Local energies for hard-core bosons on a graph of five sites and five bonds

The bonds ⟨ij⟩ are 1–2, 1–3, 2–3, 3–4, 4–5. N bosons, at most one to a site, have H = Σ [V nᵢnⱼ − t(bᵢ†bⱼ + bⱼ†bᵢ)]. Enclose the lowest eigenvalue E₀ for
  (a) N = 3; t = 1; V = 4
  (b) N = 3; t = 1; V = 3
  (c) N = 3; t = 1; V = 1

Bounds are rounded outwards (lower ones down, upper ones up). Percentages come from the rounded numbers as printed.

(a) No off-diagonal element is positive, so by Perron–Frobenius some ground state is nonnegative and has every symmetry. Up to the site permutation (1 2), the amplitudes (with their weights) are ψ₁ on 11100 (1), ψ₂ on 11010 (1), ψ₃ on 11001 (1), ψ₄ on 10110 (2), ψ₅ on 10101 (2), ψ₆ on 10011 (2), ψ₇ on 00111 (1). The weight w counts the configurations that share an amplitude. H is symmetric for the squared norm Σ wψ², and ⟨H⟩ = Σ wψ(Hψ)/Σ wψ². On the amplitudes, H acts as
  (Hψ)₁ = 12ψ₁ − ψ₂
  (Hψ)₂ = −ψ₁ + 4ψ₂ − ψ₃ − 2ψ₄
  (Hψ)₃ = −ψ₂ + 4ψ₃ − 2ψ₅
  (Hψ)₄ = −ψ₂ + 7ψ₄ − ψ₅
  (Hψ)₅ = −ψ₃ − ψ₄ + 3ψ₅ − ψ₆
  (Hψ)₆ = −ψ₅ + 3ψ₆ − ψ₇
  (Hψ)₇ = −2ψ₆ + 8ψ₇
The row sums are 11, 0, 1, 5, 0, 1, 6, so E₀ ≥ 0 (Gershgorin).

For any positive ψ, the lowest level is a weighted average of the entry-by-entry ratios Hψ/ψ, as the overlap of ψ with that nonnegative ground state shows. So the least ratio is a lower bound (Barta), while ⟨H⟩ is an upper bound. ψ = (1, 2, 3, 1, 3, 2, 1) gives Hψ = (10, 2, 4, 2, 3, 2, 4), with ratios of about 10, 1, 1.33, 2, 1, 1, 4. The least gives E₀ ≥ 1, and ⟨H⟩ = (10 + 4 + 12 + 4 + 18 + 8 + 4)/(1 + 4 + 9 + 2 + 18 + 8 + 1) = 60/43 ≤ 1.3954.

ψ = (1, 10, 17, 5, 19, 13, 4) gives Hψ = (2, 12, 20, 6, 22, 16, 6), with ratios of about 2, 1.2, 1.18, 1.2, 1.16, 1.23, 1.5. The least gives E₀ ≥ 22/19 ≥ 1.1578, and ⟨H⟩ = (2 + 120 + 340 + 60 + 836 + 416 + 24)/(1 + 100 + 289 + 50 + 722 + 338 + 16) = 899/758 ≤ 1.1861.

ψ = (4, 36, 61, 18, 68, 45, 14) gives Hψ = (12, 43, 72, 22, 80, 53, 22), with ratios of about 3, 1.19, 1.18, 1.22, 1.18, 1.18, 1.57. The least gives E₀ ≥ 20/17 ≥ 1.1764, and ⟨H⟩ = (48 + 1548 + 4392 + 792 + 10880 + 4770 + 308)/(16 + 1296 + 3721 + 648 + 9248 + 4050 + 196) ≤ 1.1859.

Hence 1.1764 ≤ E₀ ≤ 1.1859, a gap of 0.34% of the trial energy's depth below the best unsymmetrized configuration (at 4). Numerically (uncertified) E₀ ≈ 1.18528, so the lower bound has 93% of the slack.

(b) Now
  (Hψ)₁ = 9ψ₁ − ψ₂
  (Hψ)₂ = −ψ₁ + 3ψ₂ − ψ₃ − 2ψ₄
  (Hψ)₃ = −ψ₂ + 3ψ₃ − 2ψ₅
  (Hψ)₄ = −ψ₂ + 5ψ₄ − ψ₅
  (Hψ)₅ = −ψ₃ − ψ₄ + 2ψ₅ − ψ₆
  (Hψ)₆ = −ψ₅ + 2ψ₆ − ψ₇
  (Hψ)₇ = −2ψ₆ + 6ψ₇
The row sums are 8, −1, 0, 3, −1, 0, 4, so E₀ ≥ −1.

ψ = (1, 2, 3, 1, 3, 2, 1) gives Hψ = (7, 0, 1, 0, 0, 0, 2), with ratios of about 7, 0, 0.33, 0, 0, 0, 2. The least gives E₀ ≥ 0, and ⟨H⟩ = (7 + 3 + 2)/(1 + 4 + 9 + 2 + 18 + 8 + 1) = 12/43 ≤ 0.2791.

ψ = (1, 7, 11, 4, 12, 8, 3) gives Hψ = (2, 1, 2, 1, 1, 1, 2), with ratios of about 2, 0.14, 0.18, 0.25, 0.08, 0.125, 0.67. The least gives E₀ ≥ 1/12 ≥ 0.0833, and ⟨H⟩ = (2 + 7 + 22 + 8 + 24 + 16 + 6)/(1 + 49 + 121 + 32 + 288 + 128 + 9) = 85/628 ≤ 0.1354.

ψ = (6, 47, 75, 27, 84, 55, 19) gives Hψ = (7, 6, 10, 4, 11, 7, 4), with ratios of about 1.17, 0.13, 0.13, 0.15, 0.13, 0.13, 0.21. The least gives E₀ ≥ 7/55 ≥ 0.1272, and ⟨H⟩ = (42 + 282 + 750 + 216 + 1848 + 770 + 76)/(36 + 2209 + 5625 + 1458 + 14112 + 6050 + 361) ≤ 0.1335.

Hence 0.1272 ≤ E₀ ≤ 0.1335, a gap of 0.22% of the trial energy's depth below the best unsymmetrized configuration (at 3). Numerically E₀ ≈ 0.13330, so the lower bound has 97% of the slack.

(c) Now
  (Hψ)₁ = 3ψ₁ − ψ₂
  (Hψ)₂ = −ψ₁ + ψ₂ − ψ₃ − 2ψ₄
  (Hψ)₃ = −ψ₂ + ψ₃ − 2ψ₅
  (Hψ)₄ = −ψ₂ + ψ₄ − ψ₅
  (Hψ)₅ = −ψ₃ − ψ₄ − ψ₆
  (Hψ)₆ = −ψ₅ − ψ₇
  (Hψ)₇ = −2ψ₆ + 2ψ₇
The row sums are 2, −3, −2, −1, −3, −2, 0, so E₀ ≥ −3.

ψ = (1, 3, 3, 2, 3, 2, 1) gives Hψ = (0, −5, −6, −4, −7, −4, −2), with ratios of about 0, −1.67, −2, −2, −2.33, −2, −2. The least gives E₀ ≥ −7/3 ≥ −2.3334, and ⟨H⟩ = (−15 − 18 − 16 − 42 − 16 − 2)/(1 + 9 + 9 + 8 + 18 + 8 + 1) = −109/54 ≤ −2.0185.

ψ = (3, 14, 18, 11, 20, 13, 7) gives Hψ = (−5, −29, −36, −23, −42, −27, −12), with ratios of about −1.67, −2.07, −2, −2.09, −2.1, −2.08, −1.71. The least gives E₀ ≥ −21/10 = −2.1, and ⟨H⟩ = (−15 − 406 − 648 − 506 − 1680 − 702 − 84)/(9 + 196 + 324 + 242 + 800 + 338 + 49) = −4041/1958 ≤ −2.0638.

ψ = (12, 59, 75, 47, 85, 54, 27) gives Hψ = (−23, −122, −154, −97, −176, −112, −54), with ratios of about −1.92, −2.07, −2.05, −2.06, −2.07, −2.07, −2. The least gives E₀ ≥ −56/27 ≥ −2.0741, and ⟨H⟩ = (−276 − 7198 − 11550 − 9118 − 29920 − 12096 − 1458)/(144 + 3481 + 5625 + 4418 + 14450 + 5832 + 729) ≤ −2.0651.

Hence −2.0741 ≤ E₀ ≤ −2.0651, a gap of 0.29% of the trial energy's depth below the best unsymmetrized configuration (at 1). Numerically E₀ ≈ −2.06516, so the lower bound has over 99% of the slack.